The Hartree–Fock weight in NH₂CHCHCHCHBH₂, from energy moments

C₄H₈BN is the planar all-trans zigzag NH₂–CH–CH–CH–CH–BH₂, numbered 1 to 6 in that order. Its chain bonds lie in the yz plane at ±30° to +y, with the even atoms towards +z, and all its angles are 120°. It has N1–C2 = 1.36, C2–C3 = 1.37, C3–C4 = 1.44, C4–C5 = 1.38, C5–B6 = 1.52, N–H = 1.01, C–H = 1.09 and B–H = 1.19 Å. Ĥ is the Coulomb Hamiltonian of 6 π electrons (38 more are frozen) in 6 orbitals: π₁² π₂² π₃² of Hartree–Fock (RHF) in cc-pVDZ, and the 3 virtual π combinations closest to the STO-3G space. Its rounded integrals define a finite-basis problem, not the continuum one. Energies are in mEh, with totals counted from E(RHF) = −235.230 Eh. The Fock levels are π₁ −525 (56% on N1), π₂ −407 (34% on C4), π₃ −275 (31% on C5), π₄ 166 (34% on B6), π₅ 314 (35% on B6) and π₆ 422 (31% on C5). Percentages are uncertified weights of orbitals on atoms and, below, of vectors in excitations i → a of the RHF determinant (only the largest are listed).

ψ is the lowest of 175 ¹A′ states (in Cs), with energy E₀. Bound w = |⟨Φ|ψ⟩|², for the RHF determinant Φ, from its Lanczos coefficients a_k (diagonal) and b_k, which encode its energy moments, and a sharp floor under the second level. Bounds are rounded outwards. Widths are taken from the printed bounds; other table entries, intermediate steps and diagnostics use unrounded values.

As exceptions, (V/D)², the share of the variance and the share of the slack come from the printed numbers.

The second ¹A′ level (86% π₃ → π₄), rounded down, is β = 209. A verified Cholesky factorization of Ĥ − β plus a rank-one term proves that only ψ lies below it (this step needs the whole matrix, and is not timed below). So w is Φ's whole weight below 209. These are the heaviest excitations in ψ, each with the norm V and mean energy D of its part of ĤΦ, and the first-order weight (V/D)² (all uncertified):
excitation | coupling V | energy D | (V/D)² | weight in ψ
π₃² → π₄² | 52 | 546 | 0.0091 | 0.0086
π₂ π₃ → π₄ π₆ | 49 | 1009 | 0.0024 | 0.0066
π₃² → π₅² | 53 | 803 | 0.0044 | 0.0042
π₂² → π₄² | 53 | 777 | 0.0047 | 0.0040
π₃² → π₄ π₅ | 25 | 753 | 0.0011 | 0.0035

Their V² make up 34% of the variance, b₁² = 182.94². With a₁ = 0, Cantelli's inequality gives w ≥ 209²/(209² + 182.94²) ≈ 0.566. Next, a₂ = 858.35, so the Ritz values are 429.175 ∓ √(429.175² + 182.94²) = −37.36 and 895.71. As E₀ is below the first, averaging (Ĥ − 895.71)² in Φ gives w ≤ (182.94² + 895.71²)/933.07² ≈ 0.960 (Gauss). For the other side, the pivots of the Lanczos matrix minus β start from d₁ = −209, with d₂ = 858.35 − 209 + 182.94²/209 = 809.5. Closing the chain with a* = β + b₂²/d₂ = 209 + 319.23²/809.5 = 334.9 makes β an eigenvalue, with the levels −51.8, 209 and 1036 (Gauss–Radau) and the lowest eigenvector (1, −0.2829, 0.2336). No spectrum with these moments has less weight below β (Chebyshev–Markov–Stieltjes), so w ≥ 1/(1 + 0.2829² + 0.2336²) ≈ 0.881.

Repeating this for 9 steps (0.3 ms to find a_k and b_k), the lowest levels also enclose E₀ (Lehmann, Ritz). The last column uses the uncertified w = 0.94115:
k | a_k | b_k | d_k | a* | E₀ ≥ | E₀ ≤ | w ≥ | w ≤ | width/(1 − w)
1 | 0 | 183 | −209 | 49 | −160.2 | 0 | 0.566 | 1 | 7.4
2 | 858 | 319 | 809 | 335 | −51.8 | −37.3 | 0.881 | 0.960 | 1.3
3 | 1232 | 572 | 898 | 574 | −43.8 | −40.8 | 0.928 | 0.950 | 0.37
4 | 1443 | 701 | 869 | 775 | −42.47 | −41.66 | 0.9385 | 0.9458 | 0.12
5 | 1341 | 666 | 566 | 993 | −42.27 | −42.00 | 0.9404 | 0.9434 | 0.051
6 | 1572 | 808 | 579 | 1335 | −42.224 | −42.132 | 0.9408 | 0.9421 | 0.022
7 | 2083 | 877 | 748 | 1237 | −42.210 | −42.180 | 0.94101 | 0.94147 | 0.0078
8 | 2081 | 961 | 844 | 1304 | −42.205 | −42.194 | 0.94108 | 0.94127 | 0.0032
9 | 2475 | 1220 | 1171 | 1479 | −42.2028 | −42.1986 | 0.941121 | 0.941200 | 0.0013

At k = 3, 60% of the slack is in the lower bound, whose spectrum puts 0.032 at 209. The true second level has 0.0072, and the heaviest excited levels have 0.0072 at 209 (86% π₃ → π₄), 0.010 at 624 (20% π₃² → π₄ π₅) and 0.0059 at 765 (18% π₃² → π₆²), uncertified. Lowering β to 83 or 8 would leave w ≥ 0.885 or 0.677. Knowing E₀ = −42.20 would give Eckart's w ≥ 209/251.20 ≈ 0.832, and Gordon's w ≤ 1/(1 + (42.20/182.94)²) ≈ 0.950, and then [0.931, 0.945] at k = 2, [0.9396, 0.9424] at k = 3 and [0.94081, 0.94149] at k = 4.

Varying C4–C5, with new orbitals each time:
C4–C5 | b₁ | a₂ | b₂ | β | w ≥ (Cantelli) | w at k = 2 | w later | heaviest excitation
1.20 Å | 184 | 915 | 317 | 242 | 0.632 | [0.905, 0.964] | [0.9487, 0.9531] at k = 4 | 0.71% π₃² → π₅²
1.38 Å | 183 | 858 | 319 | 209 | 0.566 | [0.881, 0.960] | [0.9404, 0.9434] at k = 5 | 0.86% π₃² → π₄²
1.50 Å | 182 | 840 | 325 | 183 | 0.503 | [0.860, 0.959] | [0.9334, 0.9383] at k = 5 | 1.3% π₃² → π₄²
1.70 Å | 179 | 843 | 326 | 138 | 0.373 | [0.820, 0.961] | [0.9277, 0.9321] at k = 6 | 1.7% π₃² → π₄²

So w falls at each step from 1.20 Å to 1.70 Å.